Three strictly correlated electrons in a dot of 14 squares

In the continuous plane, the density ρ is constant on unit squares, listed with their lowest corners: A (2,0) 0.2, B (3,0) 0.1, C (1,1) 0.9, D (2,1) 0.3, E (3,1) 0.15, F (0,2) 0.2, G (1,2) 0.3, H (2,2) 0.2, J (0,3) 0.1, K (1,3) 0.15, L (2,3) 0.1, M (1,4) 0.1, P (2,4) 0.1, Q (1,5) 0.1. Pairs at distance d repel with w = 1/d. V is the least mean repulsion of any plan, a joint distribution of the 3 positions with density ρ.

Bounds on V are rounded outwards (lower ones down, upper ones up). Gaps come from the printed numbers.

With ∫rρ = (5.6, 6.6) and ∫r²ρ = 31.60, the mean d² of a pair is at most (31.60 − 74.92/3) ≈ 6.63, which would need a fixed centre of mass. As w is falling and convex in d², V ≥ 1.165.

A plan on cell centres becomes a continuous one, with the same distances, when all particles slide together across their cells. This one gives V ≤ 1.644:
probability | cells | d² | repulsion, rounded
0.1 | ACK | 2, 10, 4 | 0.707 + 0.316 + 0.500 = 1.523
0.1 | ACL | 2, 9, 5 | 0.707 + 0.333 + 0.447 = 1.487
0.1 | BCG | 5, 8, 1 | 0.447 + 0.354 + 1.000 = 1.801
0.05 | CDJ | 1, 5, 8 | 1.000 + 0.447 + 0.354 = 1.801
0.1 | CDM | 1, 9, 10 | 1.000 + 0.333 + 0.316 = 1.649
0.05 | CDP | 1, 10, 9 | 1.000 + 0.316 + 0.333 = 1.649
0.05 | CEF | 4, 2, 10 | 0.500 + 0.707 + 0.316 = 1.523
0.05 | CEG | 4, 1, 5 | 0.500 + 1.000 + 0.447 = 1.947
0.05 | CEK | 4, 4, 8 | 0.500 + 0.500 + 0.354 = 1.354
0.15 | CFH | 2, 2, 4 | 0.707 + 0.707 + 0.500 = 1.914
0.05 | CGP | 1, 10, 5 | 1.000 + 0.316 + 0.447 = 1.763
0.05 | CHJ | 2, 5, 5 | 0.707 + 0.447 + 0.447 = 1.601
0.1 | DGQ | 2, 17, 9 | 0.707 + 0.243 + 0.333 = 1.283

For a lower bound, take any plan and round each coordinate up or down at random, independently and without bias, to a mesh of spacing h. That adds a variance of h²/6 on average, so if w″ ≤ κ the repulsion rises by at most κh²/6 for each pair and axis, or κh² in all. Lowering 1/d to (3c² − d²)/(2c³) for d < c makes κ = 2/c³. Whatever the plan, each cell's weight goes equally to its corners, giving node occupations m. So for any potential u on the nodes, the rounded plan costs at least the mesh bound, Σmu + min(repulsion − Σu), minimized over all their configurations. For h = 1 and c = 2.2, with an optimal u rounded:
y = 0, x = 2, 3, 4: m = 0.05, 0.075, 0.025; u = 0.436, 0.339, 0.19
y = 1, x = 1, 2, 3, 4: m = 0.225, 0.35, 0.1875, 0.0625; u = 0.614, 0.691, 0.563, 0.322
y = 2, x = 0, 1, 2, 3, 4: m = 0.05, 0.35, 0.425, 0.1625, 0.0375; u = 0.45, 0.721, 0.812, 0.625, 0.363
y = 3, x = 0, 1, 2, 3: m = 0.075, 0.1875, 0.1875, 0.075; u = 0.389, 0.606, 0.655, 0.511
y = 4, x = 0, 1, 2, 3: m = 0.025, 0.0875, 0.1125, 0.05; u = 0.22, 0.352, 0.383, 0.302
y = 5, x = 1, 2, 3: m = 0.05, 0.075, 0.025; u = 0.147, 0.172, 0.147
y = 6, x = 1, 2: m = 0.025, 0.025; u = 0, 0.015
Rounded down, Σmu is 1.7155 and the minimum is −0.4574, with particles at (2, 0), (1, 2) and (3, 3).

Finer meshes, with upper bounds from sliding plans across cells of side h (the best of which stands for V in gap/V), give
h | nodes | c | mesh bound | κh², rounded up | V ≥ | V ≤ | gap/V | time
1 | 25 | 2.2 | 1.258 | 0.188 | 1.070 | 1.644 | 39% | 0.02 s
1/2 | 77 | 1.8 | 1.367 | 0.086 | 1.281 | 1.491 | 14% | 0.09 s
1/3 | 157 | 1.6 | 1.410 | 0.055 | 1.355 | 1.466 | 7.6% | 0.4 s
1/4 | 265 | 1.6 | 1.414 | 0.031 | 1.383 | 1.458 | 5.1% | 2 s

Averages over the finest plan (uncertified):
one electron in | the others' centre | nearest neighbour
A, around (2.5, 0.5) | (1.6, 2.7) | 1.7
B, around (3.5, 0.5) | (1.6, 2.3) | 2.2
C, around (1.5, 1.5) | (2.0, 2.5) | 1.5
D, around (2.5, 1.5) | (1.5, 3.0) | 1.4
E, around (3.5, 1.5) | (1.4, 2.1) | 2.0
F, around (0.5, 2.5) | (2.4, 1.9) | 1.7
G, around (1.5, 2.5) | (2.2, 2.1) | 1.4
H, around (2.5, 2.5) | (1.2, 2.0) | 1.6
J, around (0.5, 3.5) | (2.1, 1.5) | 2.2
K, around (1.5, 3.5) | (2.2, 1.3) | 1.9
L, around (2.5, 3.5) | (1.7, 1.4) | 2.0
M, around (1.5, 4.5) | (1.8, 1.6) | 2.8
P, around (2.5, 4.5) | (1.7, 1.7) | 2.8
Q, around (1.5, 5.5) | (1.7, 1.7) | 3.3